Moment hierarchy for the spin-1/2 Heisenberg model on a four-coordinated tetragonal net, J = (1, 1)

Spins 1/2 sit on an infinite four-coordinated tetragonal net. Its 3D cell has eight sites (A1 to A8), and A5(1,0,0) is A5 shifted by (1,0,0) cells. Each cell's 16 bonds form two symmetry classes:
class 1, J₁ = 1: A1–A5, A1–A5(1,0,0), A2–A3, A2–A3(0,−1,0), A4–A6, A4–A6(1,0,0), A7–A8, A7–A8(0,1,0) (making chains)
class 2, J₂ = 1: A1–A2, A1–A2(0,1,−1), A3–A4, A3–A4(−1,1,−1), A5–A7, A5–A7(0,0,−1), A6–A8, A6–A8(1,0,1) (making chains)
H = Σ J Sᵢ·Sⱼ counts each bond once, with ħ = 1. Bound the ground-state energy per site, e.

Bounds and proved ranges are rounded outwards (lower ends down, upper ends up), and a tiny safety margin can shift even round values. Gaps and percentages come from the printed numbers.

Let c₁, c₂ be the means of ⟨S·S⟩ over each class. Then e = c₁ + c₂. Squares give a first bound. Their four-spin terms cancel by S×S = iS, and an unbonded pair is given its extreme S·S.
Let S be A1's spin, and L₁ the sum over A5, A5(1,0,0) and L₂ the sum over A2, A2(0,1,−1). For U = −3S − 0.5 L₁ − 0.5 L₂ + iS×(L₁ + L₂) and V = 1.5 + S·(L₁ + L₂),
  0 ≤ U†·U + V² = 9 + 10S·L₁ + 10S·L₂ + L₁² + 2L₁·L₂ + L₂².
On average S·L₁ = 2c₁, S·L₂ = 2c₂, L₁² ≤ 2, L₁·L₂ ≤ 1 and L₂² ≤ 2, so 20c₁ + 20c₂ ≥ −15.
Multiplying by 0.05 gives e ≥ −0.7500.

Any state bounds e from above. These repeat a unit along the given cell vectors, perhaps with commuting or disjoint gates on top, so that interval arithmetic can evaluate them on the infinite lattice.
optimized unit | repeated by | e ≤
eight unentangled spins | (1,0,0) (0,1,0) (0,0,1) | −0.5 + 10⁻⁶
eight spins with 16 commuting gates exp(−iθSᶻSᶻ), one a bond, in local axes | (1,0,0) (0,1,0) (0,0,1) | −0.6394
one 16-site cluster | (1,0,0) (1,−1,1) (0,1,1) | −0.5844
one 16-site cluster joined by four 4-site gates | (1,0,1) (1,−1,0) (0,1,−1) | −0.6370

The matrix ⟨P†Q⟩ over any list of operators is positive semidefinite in every state. A ground state averaged over symmetries keeps its energy, so entries can be equated under translations and 16 point operations, and many vanish or coincide by spin symmetries and time reversal. Optimizing over the remaining entries, or moments, is a semidefinite program, whose dual certificate is verified in interval arithmetic. The list is centred on A1, with 1 included, and reach is the sum of an operator's sites' distances from the centre, in bonds. For example, with A1, A5, A2 as sites 0 to 2, the matrix's real part, summed over components, includes
P \ Q | S₀ | S₁ | S₂ | iS₀×S₁ | iS₀×S₂
S₀ | 3/4 | c₁ | c₂ | −c₁ | −c₂
S₁ | c₁ | 3/4 | ⟨S₁·S₂⟩ | c₁ | 0
S₂ | c₂ | ⟨S₁·S₂⟩ | 3/4 | 0 | c₂
iS₀×S₁ | −c₁ | c₁ | 0 | 3/8 − (1/2)c₁ | (1/2)⟨S₁·S₂⟩
iS₀×S₂ | −c₂ | 0 | c₂ | (1/2)⟨S₁·S₂⟩ | 3/8 − (1/2)c₂

rung | operators added (how many) | moments | e ≥ | relative gap to −0.6394 | uncertified c₁, c₂ | seconds
1 | Sᵢ to reach 1 (5) | 6 | −1.5001 | 135% | −0.75, −0.75 | <0.1
2 | Sᵢ to reach 3 (53) | 149 | −1.5001 | 135% | −0.75, −0.75 | <0.1
3 | Sᵢ·Sⱼ on bonds to reach 3 (16) | 191 | −1.0001 | 56% | −0.50, −0.50 | <0.1
4 | Sᵢ×Sⱼ on bonds to reach 3 (16) | 275 | −0.7048 | 10% | −0.35, −0.35 | 0.1
5 | rank-2 SᵢSⱼ on bonds to reach 3 (16) | 275 | −0.7048 | 10% | −0.35, −0.35 | 0.1
6 | products of spins two steps apart to reach 2 (54) | 554 | −0.6917 | 8.2% | −0.35, −0.35 | 0.3
7 | three-spin products to reach 3 (72) | 1142 | −0.6881 | 7.6% | −0.34, −0.34 | 2
8 | Sᵢ to reach 4 (129); Sᵢ·Sⱼ on bonds to reach 5 (52); Sᵢ×Sⱼ on bonds to reach 5 (52); rank-2 SᵢSⱼ on bonds to reach 5 (52) | 3699 | −0.6791 | 6.2% | −0.34, −0.34 | 22
Rank 2 is the symmetric traceless part of the tensor product, and pairs two steps apart get all three products. Three-spin products live on connected triples, as Sᵢ(Sⱼ·Sₖ) and Sᵢ·(Sⱼ×Sₖ). The levels of a three-arm star require 2c₁ + c₂ ≥ −1.25, but rungs 1, 2 and 3 have −2.25, −2.25 and −1.50. Rung 4 has −1.05.

Starting from rung 7's −0.6881, each group of operators is either dropped or extended by one shell, and the extensions' gains were used to choose rung 8:
operators | e ≥ if dropped | next reach (how many) | moments | e ≥ if extended
Sᵢ | −0.6960 | 4 (129) | 2385 | −0.6853
Sᵢ·Sⱼ on bonds | −0.6881 | 5 (52) | 1580 | −0.6881
Sᵢ×Sⱼ on bonds | −0.6974 | 5 (52) | 2018 | −0.6827
rank-2 SᵢSⱼ on bonds | −0.6881 | 5 (52) | 2456 | −0.6881
products of spins two steps apart | −0.6908 | not run | – | –
three-spin products | −0.6917 | 5 (120) | 2792 | −0.6878
Dropping Sᵢ×Sⱼ on bonds costs most, 0.0093 or 19% of that rung's gap. Of the extensions that were run, that of Sᵢ×Sⱼ on bonds gains most, 0.0054 or 11% of that rung's gap. Adding Sᵢ·Sⱼ on bonds gained 0.5 at first, but none of that is lost by dropping them now.

Rung 8 raises the −0.7500 worked out above to −0.6791, with a separate certificate that isn't printed. So −0.6791 ≤ e ≤ −0.6394, which is 0.1394 to 0.1791 below the unentangled state's −0.5. Quantum Monte Carlo on 1152 sites at temperature 1/40 gives an uncertified −0.6540 ± 0.0001, 63% of the way from the lower bound to the upper. Minimizing and maximizing a mean under rung 7 and e ≤ −0.6394 bounds it too.
symmetry-averaged mean | rung 8, uncertified | best trial state | proved range
c₁ | −0.340 | −0.320 | −0.434 to −0.205
c₂ | −0.340 | −0.320 | −0.434 to −0.205
S·S on A1–A3 (2 steps) | 0.189 | not run | 0.069 to 0.245
S·S on A1–A7 (2 steps) | 0.189 | not run | 0.069 to 0.246
S·S on A1–A8(1,0,0) (3 steps) | −0.181 | not run | −0.353 to 0.094
S·S on A1–A4(0,0,−1) (3 steps) | −0.181 | not run | −0.327 to 0.063
S·S on A1–A6(0,0,−1) (4 steps) | 0.177 | not run | not run

At other values of J₂, rung 7 and a state with commuting gates, its repeating unit and angles chosen afresh for each row, give these bounds, beside the rung's uncertified means:
J₂ | e ≥ | e ≤ | relative gap | c₁ | c₂ | S·S on A1–A3
0.25 | −0.4885 | −0.4439 | 10% | −0.45 | −0.15 | 0.13
0.5 | −0.5387 | −0.4973 | 8.3% | −0.42 | −0.24 | 0.17
0.75 | −0.6070 | −0.5634 | 7.7% | −0.38 | −0.30 | 0.20
1.25 | −0.7779 | −0.7224 | 7.7% | −0.31 | −0.37 | 0.20
1.5 | −0.8739 | −0.8102 | 7.9% | −0.28 | −0.39 | 0.19
2 | −1.0772 | −0.9947 | 8.3% | −0.24 | −0.42 | 0.17